A ground-state bootstrap for the Kitaev–Heisenberg chain

Each cell n ∈ ℤ has two spins ½, with Pauli matrices (Xₙ, Yₙ, Zₙ) and (X′ₙ, Y′ₙ, Z′ₙ), and

H = Σₙ [YₙY′ₙ + ZₙZ′ₙ + X′ₙXₙ₊₁ + Z′ₙZₙ₊₁].

Without a trial state, bound ⟨Z′ₙZₙ₊₁⟩ and the energy per cell, e, in every translation-invariant ground state.

Bounds are rounded outwards (lower ones down, upper ones up). Widths and percentages come from the printed bounds.

A ground state is stationary and no local operator A can lower its energy, so ⟨[H, A]⟩ = 0 and ⟨A†[H, A]⟩ ≥ 0. For example,

[H, Xₙ] = 2i(Z′ₙ₋₁Yₙ + YₙZ′ₙ − ZₙY′ₙ),
[H, Zₙ] = 2i(−X′ₙ₋₁Yₙ + XₙY′ₙ),
[H, X′ₙ] = 2i(−YₙZ′ₙ + ZₙY′ₙ + Y′ₙZₙ₊₁),
[H, Z′ₙ] = 2i(YₙX′ₙ − Y′ₙXₙ₊₁).

A semidefinite program over locally translation-invariant density matrices on four spins (ordered 1, 1′, 2, …) gives only ⟨Z′ₙZₙ₊₁⟩ ≤ 1. Each line adds one equation, or the real part of one inequality, rescaled and with its strings translated to the origin. It was picked for its gain and brevity, from up to 12 violated ones tried at that step. Its value at the previous optimum and the program's new bound follow. Any last steps that gained almost nothing are left out.
- A = X₁X′₁: ⟨Z′₁Z₂⟩ ≤ 0 (was 1.00), and now ⟨Z′ₙZₙ₊₁⟩ ≤ 0.001.

Starting afresh from e ≤ 2.733:
- A = Y₂ + iZ′₁X₂: ⟨Y₁Y′₁ + Z₁Z′₁ + X′₁X₂ − Y′₁Y₂ + Z′₁Z₂ + Z′₁Z′₂⟩ ≤ −1 (was 3.89), and now e ≤ 0.415.
- A = Z′₁ − 2Z₂ − iX′₁Y₂: ⟨3Y₁Y′₁ + Z₁Z′₁ + 3X′₁X₂ + 2Y′₁Y₂ − Z′₁Z₂ + Y₁Y₂⟩ ≤ −2 (was 3.72), and now e ≤ 0.031.
- A = Z′₁ + iX₁Y′₁ − 2iY₁X′₁: ⟨2X₁X′₁ + 3Y₁Y′₁ − Z₁Z′₁ + 3X′₁X₂ + 5Z′₁Z₂ + X₁X₂ − 2Z₁Z₂ − 2Z′₁Z′₂⟩ ≤ −2 (was 9.73), and now e ≤ −0.254.
The short conditions tried left ⟨Z′ₙZₙ₊₁⟩ ≥ −1 almost or wholly unchanged.

The state may be averaged over complex conjugation and over the Pauli strings that commute with H, which settles many equations. With the remaining ones that fit the window (for single strings A within it), and the inequalities of all A on k adjacent spins, the bounds are as follows. Widths are those of e, relative to the estimate |e| ≈ 2.47005 from the trial state below.

spins | k | equations | ⟨Z′ₙZₙ₊₁⟩ | e | width / |e| | time
3 | 1 | 0 | −1 to 1 | −2.733 to 0.001 | 111% | 0.07 s
4 | 2 | 0 | −1 to 0.001 | −2.733 to −1.333 | 57% | 0.1 s
5 | 3 | 12 | −0.956 to −0.180 | −2.571 to −1.912 | 27% | 0.5 s
6 | 4 | 36 | −0.940 to −0.257 | −2.571 to −2.171 | 16% | 9 s

A matrix-product state of bond dimension 32 has ⟨Z′ₙZₙ₊₁⟩ = −0.7941 and proves e ≤ −2.47005. On six spins:

conditions | ⟨Z′ₙZₙ₊₁⟩
equations only | −0.957 to 0.957
equations, k = 1 | −0.957 to 0.776
equations, k = 2 | −0.957 to −0.065
equations, k = 3 | −0.954 to −0.188
equations, k = 4 | −0.940 to −0.257
e ≤ −2.47005 only | −0.972 to −0.428
equations, k = 4, e ≤ −2.47005 | −0.918 to −0.561

The interval from commutators, of width 0.683, is 1.3 times wider than the one from the trial energy, of width 0.544. On six spins positivity alone gives e ≥ −2.571, and commutators add nothing to these digits. Without a trial state, the best bounds are −0.940 ≤ ⟨Z′ₙZₙ₊₁⟩ ≤ −0.257 and −2.571 ≤ e ≤ −2.171. They come from the first table's row for six spins. The programs' certificates are not printed.